Three electrons on a ring with a sideways force

Three electrons (ħ = m = 1) move in the continuum on a ring of circumference 4, with −2 ≤ x ≤ 2, in the potential v(x) = −cos(πx/2). They have the softened Coulomb repulsion w(r) = 2/√(r² + 0.0625) along the chord r = (4/π)|sin(πΔx/4)|. E is the lowest doublet without flux. What does a flux Φ of half a quantum do?

Bounds, including those on w and one-electron levels, are rounded outwards (lower ones down, upper ones up). Gaps come from the printed numbers.

The lowest one-electron levels are:
Φ | orbital | free wavenumber | energy to first order in v | certified at least
0 | 1 | 0 | 0 + 0 | −0.330
0 | 2, 3 | ±(1/2)π | 1.234 + 0 ± 0 | 1.166, 1.494
0 | 4, 5 | ±π | 4.935 + 0 ± 0 | 4.961, 4.962
½ | 1, 2 | ±(1/4)π | 0.308 + 0 ± 0.500 | −0.275, 0.686
½ | 3, 4 | ±(3/4)π | 2.776 + 0 ± 0 | 2.807, 2.846
Dropping w gives E ≥ −2 × 0.330 + 1.166 = 0.506, and w ≥ w(4/π) ≥ 1.541 for each of three pairs raises that to 5.129.

A preliminary trial state gives E ≤ 8.2. Bazley's inequality w ≥ P[P(w + c)⁻¹P]⁻¹P − c holds for any projection P and shift c > 0. If P keeps the orbital products with energy under the cutoff 8.2 + 3c, all others stay at or above 8.2, and a finite matrix gives the bound. Projected singly, the pairs in the orbitals (1,1,2), even or odd under exchange, would trade means for harmonic means:
pair | number | ⟨w⟩ | 1/⟨1/(w + 2)⟩ − 2
(1,1) even | 1 | 3.698 | 3.103
(1,2) odd | 1.5 | 3.076 − 1.002 ≈ 2.074 | 1.976
(1,2) even | 0.5 | 3.076 + 1.002 ≈ 4.078 | 3.488
First order is about 0.506 + 3.698 + 1.5 × 2.074 + 0.5 × 4.078 ≈ 9.354. The cutoff 14.2 keeps 56 doublets and gives 8.150. The best trial state's main configurations in the first eight orbitals have these uncertified weights.
orbitals | energy | in that matrix's lowest state | in the best trial state
(1,1,2) | −2 × 0.330 + 1.166 = 0.506 | 0.7107 | 0.6966
(1,2,3) | −0.330 + 1.166 + 1.494 = 2.330 | 0.2112 | 0.2172
(2,3,3) | 1.166 + 2 × 1.494 = 4.154 | 0.0270 | 0.0280
(1,2,5) | −0.330 + 1.166 + 4.962 = 5.798 | 0.0167 | 0.0187
(1,1,4) | −2 × 0.330 + 4.961 = 4.301 | 0.0140 | 0.0147
(1,3,4) | −0.330 + 1.494 + 4.961 = 6.125 | 0.0124 | 0.0141
(2,3,5) | 1.166 + 1.494 + 4.962 = 7.622 | 0.0022 | 0.0026
all others | – | 0.0058 | 0.0081

Rayleigh–Ritz gives upper bounds, and gaps are relative to w's effect, 7.68.
c | cutoff | states | lower | upper | gap | time
2 | 14.2 | 56 | 8.150 | 8.210 | 0.78% | 30 ms
7 | 29.2 | 152 | 8.1834 | 8.1931 | 0.13% | 40 ms
15 | 53.2 | 402 | 8.1893 | 8.1906 | 0.017% | 0.097 s
30 | 98.2 | 978 | 8.19011 | 8.19029 | 0.0023% | 0.48 s
So 8.19011 ≤ E ≤ 8.19029. The trial state has ⟨Σw⟩ ≈ 6.84 and largest natural occupations 1.803, 0.978, 0.169, 0.026.

The same method encloses the other states.
state | bound without w | main orbitals and weight | lower | upper | minus E
lowest quartet at Φ = 0 | 2.330 | (1,2,3), 99% | 8.523261 | 8.523356 | [0.332971, 0.333246]
lowest doublet at Φ = ½ | 0.136 | (1,1,2), 80% | 7.74750 | 7.74769 | [−0.44279, −0.44242]
lowest quartet at Φ = ½ | 3.218 | (1,2,3), 98% | 9.431829 | 9.431927 | [1.241539, 1.241817]
The flux lowers the ground state by between 0.44242 and 0.44279. The ground state is a doublet at both fluxes.

Other repulsions give:
w | ground state at Φ = 0 | at Φ = ½ | shift
0.2/√(r² + 0.0625) | doublet [1.37771, 1.37777] | doublet [0.98117, 0.98123] | [−0.39660, −0.39648]
0.5/√(r² + 0.0625) | doublet [2.63178, 2.63201] | doublet [2.20429, 2.20449] | [−0.42772, −0.42729]
1/√(r² + 0.0625) | doublet [4.59909, 4.59949] | doublet [4.14573, 4.14612] | [−0.45376, −0.45297]
3/√(r² + 0.0625) | doublet [11.50234, 11.50296] | doublet [11.09479, 11.09542] | [−0.40817, −0.40692]